Building Bazley's bound for ¹A₁, ³A₁ and ³B₂ in LiH₃⁴⁺ (centred triangle, R = 1.5 bohr)

Two electrons move in the continuum around fixed nuclei: Li, H(2) and H(3) form an equilateral triangle, at a distance R from H(1) at its centre, where R = 1.5. In atomic units Ĥ = h₁ + h₂ + 1/r₁₂, with h = −∇²/2 − 1/r_H(1) − 3/r_Li − 1/r_H(2) − 1/r_H(3). Energies omit the nuclear repulsion, 2·1/1.5 + 3/1.5 + 1/2.598 + 2·3/2.598 ≈ 6.028. The point group is C2v, with H(1) at (0, 0, −0.50), Li at (0, 0, 1.00), H(2) at (0, 1.30, −1.25) and H(3) at (0, −1.30, −1.25). In each of the sectors ¹A₁ (totally symmetric), ³A₁ and ³B₂ (transforming like y), the levels are E₀ ≤ E₁ ≤ …, with each multiplet counted once. Which configurations carry the lower bound on E₀?

Bounds are rounded outwards (lower ones down, upper ones up). Gaps and percentages come from the printed numbers.

The states of h below −0.91 are counted by the eigenvalues above 1 of its Birman–Schwinger kernel. Expanding that in 2024 Sturmians, with a bound on the rest, shows that eigenvalue number 28 is at most 0.967, so there are only 27: 12×a₁ + 6×b₂ + 6×b₁ + 3×a₂. Gaussian orbitals |i⟩ approximate those, and 2×b₂ + 3×a₁ + b₁ more, marked °, allow for correlation. Bounds on their residuals prove h ≥ Σ eᵢ|i⟩⟨i| − 0.91(1 − P), where P projects on all 33. These are the main ones used below, with their radius about the centre of charge, their mean inverse distance from each kind of centre (which shows where they sit) and their e:

orbital | √⟨r²⟩ | ⟨1/r_H(1)⟩ | ⟨1/r_Li⟩ | ⟨1/r_H(2)⟩ | e
1a₁ | 1.12 | 0.69 | 2.98 | 0.39 | −5.955
2a₁ | 1.23 | 1.38 | 0.75 | 0.67 | −3.444
1b₂ | 1.72 | 0.69 | 0.63 | 0.65 | −2.647
3a₁ | 2.0 | 0.71 | 0.64 | 0.64 | −2.246
4a₁ | 2.2 | 0.50 | 0.79 | 0.40 | −2.106
2b₂ | 2.0 | 0.56 | 0.66 | 0.64 | −2.106
3b₂ | 3.2 | 0.41 | 0.40 | 0.35 | −1.391
7a₁ | 3.3 | 0.41 | 0.39 | 0.43 | −1.267
8a₁ | 3.9 | 0.34 | 0.39 | 0.27 | −1.179
10a₁ | 3.6 | 0.34 | 0.37 | 0.32 | −1.104
7b₂° | 2.5 | 0.59 | 0.74 | 0.76 | −0.699
13a₁° | 2.6 | 0.63 | 0.97 | 0.68 | −0.543
14a₁° | 2.4 | 1.23 | 1.10 | 0.71 | −0.401
15a₁° | 2.5 | 0.52 | 2.37 | 0.36 | −0.210

Without repulsion a configuration has its bare energy, the sum of its e. A state with an electron outside P is only known to lie above −5.955 − 0.91 = −6.865, a ceiling on every bound from these orbitals. Bazley's projection restores part of the repulsion: by Cauchy–Schwarz, 1/r₁₂ is at least the operator that is (Q r₁₂ Q)⁻¹ on a set Q of configurations and 0 elsewhere, so that replacement lowers every level. A bound is set either by an eigenvalue of the matrix inside Q or by something left outside. Q starts from the lowest configuration. Each later step adds the lowest one outside if that holds the bound down, and otherwise the one that gains most at that step. The first few give a certificate: with their bare energies D on a diagonal and a rounded matrix M ≥ Q r₁₂ Q, completing squares in D + M⁻¹ − x leaves as many negative ones as there are eigenvalues below x. That is done with the exact M⁻¹ and shown rounded, without terms under 0.0005, and rounding M and x can leave it a little below the table's row for the same configurations. The conclusions use each table's last row, and not these short certificates.

¹A₁ has 15·16/2 (a₁⊗a₁) + 8·9/2 (b₂⊗b₂) + 7·8/2 (b₁⊗b₁) + 3·4/2 (a₂⊗a₂) = 190 configurations. From above, 256 correlated Gaussians give −10.2153, which leaves 1.6947 to recover from bare (1a₁)².

added to Q | its bare energy | bound set by | E₀ ≥ | recovered
(1a₁)² | −5.955 − 5.955 = −11.910 | Q's matrix | −10.556 | 79.9%
1a₁ 4a₁ | −5.955 − 2.106 = −8.061 | Q's matrix | −10.528 | 81.5%
1a₁ 15a₁° | −5.955 − 0.210 = −6.165 | Q's matrix | −10.502 | 83.1%
1a₁ 2a₁ | −5.955 − 3.444 = −9.399 | Q's matrix | −10.478 | 84.5%
1a₁ 8a₁ | −5.955 − 1.179 = −7.134 | Q's matrix | −10.467 | 85.1%
1a₁ 14a₁° | −5.955 − 0.401 = −6.356 | Q's matrix | −10.454 | 85.9%
1a₁ 10a₁ | −5.955 − 1.104 = −7.059 | Q's matrix | −10.447 | 86.3%
all 190 |  | Q's matrix | −10.363 | 91.3%

For the first three, with x = −10.505:

rows of M | rows of M⁻¹, to four decimals | diagonal of D + M⁻¹ − x
0.740  −0.190  −0.133 | 1.4180  0.1568  0.1469 | 0.0130
−0.190  1.979  −0.279 | 0.1568  0.5355  0.1076 | 2.9795
−0.133  −0.279  1.582 | 0.1469  0.1076  0.6634 | 5.0034

The quadratic form is about 5.003(v₃ + 0.029v₁ + 0.022v₂)² + 2.977(v₂ + 0.052v₁)² + 0.0008v₁². Outside Q nothing is below 1a₁ 2a₁ at −9.399, so E₀ ≥ −10.505, against the table's −10.502.

³A₁ has 15·14/2 (a₁⊗a₁) + 8·7/2 (b₂⊗b₂) + 7·6/2 (b₁⊗b₁) + 3·2/2 (a₂⊗a₂) = 157 configurations. From above, 256 correlated Gaussians give −8.7950, which leaves 0.6040 to recover from bare 1a₁ 2a₁.

added to Q | its bare energy | bound set by | E₀ ≥ | recovered
1a₁ 2a₁ | −5.955 − 3.444 = −9.399 | Q's matrix | −8.850 | 90.9%
1a₁ 3a₁ | −5.955 − 2.246 = −8.201 | Q's matrix | −8.833 | 93.7%
2a₁ 3a₁ | −3.444 − 2.246 = −5.690 | Q's matrix | −8.828 | 94.5%
1a₁ 4a₁ | −5.955 − 2.106 = −8.061 | Q's matrix | −8.827 | 94.7%
2a₁ 15a₁° | −3.444 − 0.210 = −3.654 | Q's matrix | −8.825 | 95.0%
1a₁ 7a₁ | −5.955 − 1.267 = −7.222 | Q's matrix | −8.824 | 95.2%
1a₁ 13a₁° | −5.955 − 0.543 = −6.498 | Q's matrix | −8.822 | 95.5%
all 157 |  | Q's matrix | −8.808 | 97.8%

For the first three, with x = −8.829:

rows of M | rows of M⁻¹, to four decimals | diagonal of D + M⁻¹ − x
1.822  −0.467  −0.197 | 0.5842  0.1183  0.0463 | 0.0142
−0.467  2.276  0.078 | 0.1183  0.4638  −0.0056 | 1.0918
−0.197  0.078  2.287 | 0.0463  −0.0056  0.4414 | 3.5804

The quadratic form is about 3.580(v₃ + 0.013v₁ − 0.002v₂)² + 1.092(v₂ + 0.108v₁)² + 0.0007v₁². Outside Q nothing is below 1a₁ 4a₁ at −8.061, so E₀ ≥ −8.829, against the table's −8.828.

³B₂ has 15·8 (a₁⊗b₂) + 7·3 (b₁⊗a₂) = 141 configurations. From above, 256 correlated Gaussians give −8.0676, which leaves 0.5344 to recover from bare 1a₁ 1b₂.

added to Q | its bare energy | bound set by | E₀ ≥ | recovered
1a₁ 1b₂ | −5.955 − 2.647 = −8.602 | Q's matrix | −8.104 | 93.2%
1a₁ 3b₂ | −5.955 − 1.391 = −7.346 | Q's matrix | −8.096 | 94.7%
1a₁ 7b₂° | −5.955 − 0.699 = −6.654 | Q's matrix | −8.094 | 95.1%
1a₁ 2b₂ | −5.955 − 2.106 = −8.061 | Q's matrix | −8.092 | 95.4%
2a₁ 2b₂ | −3.444 − 2.106 = −5.550 | Q's matrix | −8.090 | 95.8%
1b₂ 3a₁ | −2.647 − 2.246 = −4.893 | Q's matrix | −8.088 | 96.2%
1b₂ 4a₁ | −2.647 − 2.106 = −4.753 | Q's matrix | −8.087 | 96.4%
all 141 |  | Q's matrix | −8.079 | 97.9%

For the first three, with x = −8.097:

rows of M | rows of M⁻¹, to four decimals | diagonal of D + M⁻¹ − x
2.02  −0.38  −0.14 | 0.5112  0.0697  0.0443 | 0.0062
−0.38  3.15  −0.57 | 0.0697  0.3406  0.0812 | 1.0916
−0.14  −0.57  2.51 | 0.0443  0.0812  0.4193 | 1.8623

The quadratic form is about 1.862(v₃ + 0.024v₁ + 0.044v₂)² + 1.088(v₂ + 0.062v₁)² + 0.0010v₁². Outside Q nothing is below 1a₁ 2b₂ at −8.061, so E₀ ≥ −8.097, against the table's −8.094.

Taking out of the full Q every configuration with an orbital of one symmetry lowers the bounds by:

orbitals | ¹A₁ | ³A₁ | ³B₂
a₁ | 1.547 (to bare (1a₁)²) | 0.591 (to bare 1a₁ 2a₁) | 0.523 (to bare 1a₁ 1b₂)
b₂ | 0.017 | 0.001 | 0.523 (to bare 1a₁ 1b₂)
b₁ | 0.016 | 0.001 | under 0.001
a₂ | under 0.001 | under 0.001 | under 0.001

The full bounds took 29 s. In the vector that attains each (uncertified), the slack comes from the projected repulsion and from replacing h by e. Those two parts reach from the unrounded bound up to that vector's own true energy, and so need not add up to the gap to the Gaussians' upper bound. That gap is also given relative to the ionization energy (the ion's ground energy, from a separate trial function, less this level's upper bound: −5.953 + 10.215 = 4.262 for ¹A₁, −5.953 + 8.795 = 2.842 for ³A₁, −5.953 + 8.067 = 2.114 for ³B₂).

sector | leading weights | true − projected repulsion | ⟨h₁ + h₂⟩ − bare | gap
¹A₁ | (1a₁)² 0.976, 1a₁ 2a₁ 0.011, 1a₁ 4a₁ 0.0064 | 1.6201 − 1.4609 = 0.1592 | 0.0113 | 0.1477 (3.5%)
³A₁ | 1a₁ 2a₁ 0.981, 1a₁ 3a₁ 0.015, 1a₁ 4a₁ 0.0015 | 0.5768 − 0.5671 = 0.0097 | 0.0041 | 0.0130 (0.46%)
³B₂ | 1a₁ 1b₂ 0.926, 1a₁ 2b₂ 0.068, 1a₁ 3b₂ 0.0043 | 0.4858 − 0.4782 = 0.0076 | 0.0051 | 0.0114 (0.54%)